A pentagon in the magnetic field B = 1.5

The vertices are (0, 0), (1, 0), (6, 2), (2, 4) and (0, 2). Bound the lowest eigenvalue λ₁ of the continuum (−i∇ − A)², with curl A = B and hard walls.

Bounds, including that on |A|, are rounded outwards (lower ones down, upper ones up). Percentages come from the printed bounds.

The flux is 1.5×13/2π = 3.10 quanta. Take A = B(0.1x − 0.6y + 1, 0.4x − 0.1y − 0.9).

corner | A/B | squared
(0, 0) | (1, −0.9) | 1.81
(1, 0) | (1.1, −0.5) | 1.46
(6, 2) | (0.4, 1.3) | 1.85
(2, 4) | (−1.2, −0.5) | 1.69
(0, 2) | (−0.2, −1.1) | 1.25

So |A| ≤ 1.37B, and by the triangle inequality no √λₙ moves faster than 1.37 per unit of B. If the bound so carried for level n exceeds Ritz value n − 1, Lehmann–Goerisch restores tight lower bounds below n. Each step thus spends at least one level. At B = 0, where Lehmann–Goerisch starts the chain from Liu's bound on a higher level, 1.7595 ≤ λ₁ ≤ 1.7597. Each row carries one bound to the next field, checks it against the Ritz value below it, and encloses λ₁ there.

at the old B | new B | carried bound | Ritz | λ₁
λ₂₂ ≥ 26.43 | 0.02 | (√26.43 − 0.0274)² ≥ 26.14 | λ₂₁ ≤ 25.45 | 1.759 to 1.760
λ₂₁ ≥ 25.19 | 0.03 | (√25.19 − 0.0137)² ≥ 25.05 | λ₂₀ ≤ 24.75 | 1.759 to 1.760
λ₂₀ ≥ 24.30 | 0.06 | (√24.30 − 0.0411)² ≥ 23.89 | λ₁₉ ≤ 23.37 | 1.760 to 1.761
λ₁₉ ≥ 23.15 | 0.08 | (√23.15 − 0.0274)² ≥ 22.88 | λ₁₈ ≤ 22.47 | 1.760 to 1.761
λ₁₈ ≥ 22.25 | 0.17 | (√22.25 − 0.1233)² ≥ 21.10 | λ₁₇ ≤ 20.85 | 1.764 to 1.765
λ₁₆ ≥ 20.57 | 0.33 | (√20.57 − 0.2192)² ≥ 18.62 | λ₁₅ ≤ 18.48 | 1.779 to 1.780
λ₁₄ ≥ 18.01 | 0.42 | (√18.01 − 0.1233)² ≥ 16.97 | λ₁₃ ≤ 16.80 | 1.791 to 1.792
λ₁₃ ≥ 16.71 | 0.52 | (√16.71 − 0.137)² ≥ 15.60 | λ₁₂ ≤ 15.49 | 1.807 to 1.808
λ₁₂ ≥ 15.36 | 0.57 | (√15.36 − 0.0685)² ≥ 14.82 | λ₁₁ ≤ 14.75 | 1.817 to 1.818
λ₁₁ ≥ 14.65 | 0.7 | (√14.65 − 0.1781)² ≥ 13.31 | λ₁₀ ≤ 13.18 | 1.846 to 1.847
λ₁₀ ≥ 13.13 | 0.81 | (√13.13 − 0.1507)² ≥ 12.06 | λ₉ ≤ 12.00 | 1.875 to 1.876
λ₉ ≥ 11.91 | 0.87 | (√11.91 − 0.0822)² ≥ 11.34 | λ₈ ≤ 11.25 | 1.893 to 1.894
λ₈ ≥ 11.22 | 1.07 | (√11.22 − 0.274)² ≥ 9.459 | λ₇ ≤ 9.397 | 1.961 to 1.962
λ₇ ≥ 9.354 | 1.11 | (√9.354 − 0.0548)² ≥ 9.021 | λ₆ ≤ 8.953 | 1.976 to 1.977
λ₆ ≥ 8.934 | 1.35 | (√8.934 − 0.3288)² ≥ 7.076 | λ₅ ≤ 6.979 | 2.077 to 2.078
λ₅ ≥ 6.971 | 1.42 | (√6.971 − 0.0959)² ≥ 6.473 | λ₄ ≤ 6.443 | 2.109 to 2.110
λ₄ ≥ 6.421 | 1.5 | (√6.421 − 0.1096)² ≥ 5.877 | λ₃ ≤ 4.727 | 2.14911 to 2.14914

After 17 steps with 566 quintic functions (3.6 s), 2.14911 ≤ λ₁ ≤ 2.14914, a width of 0.0077% of the magnetic shift, which is about 2.14914 − 1.7595 = 0.38964. Also 3.261 ≤ λ₂ ≤ 3.262 and 4.725 ≤ λ₃ ≤ 4.727. The Landau bound λ₁ ≥ B reaches 70% of λ₁, and the diamagnetic bound, which is the field-free 1.7595, reaches 82%. Uncertified, the field-free state has the position covariance C ≈ [0.543, 0.112; 0.112, 0.323], so its shift B² det C/tr C ≈ 0.423 in the best linear gauge is 1.09 times the true one.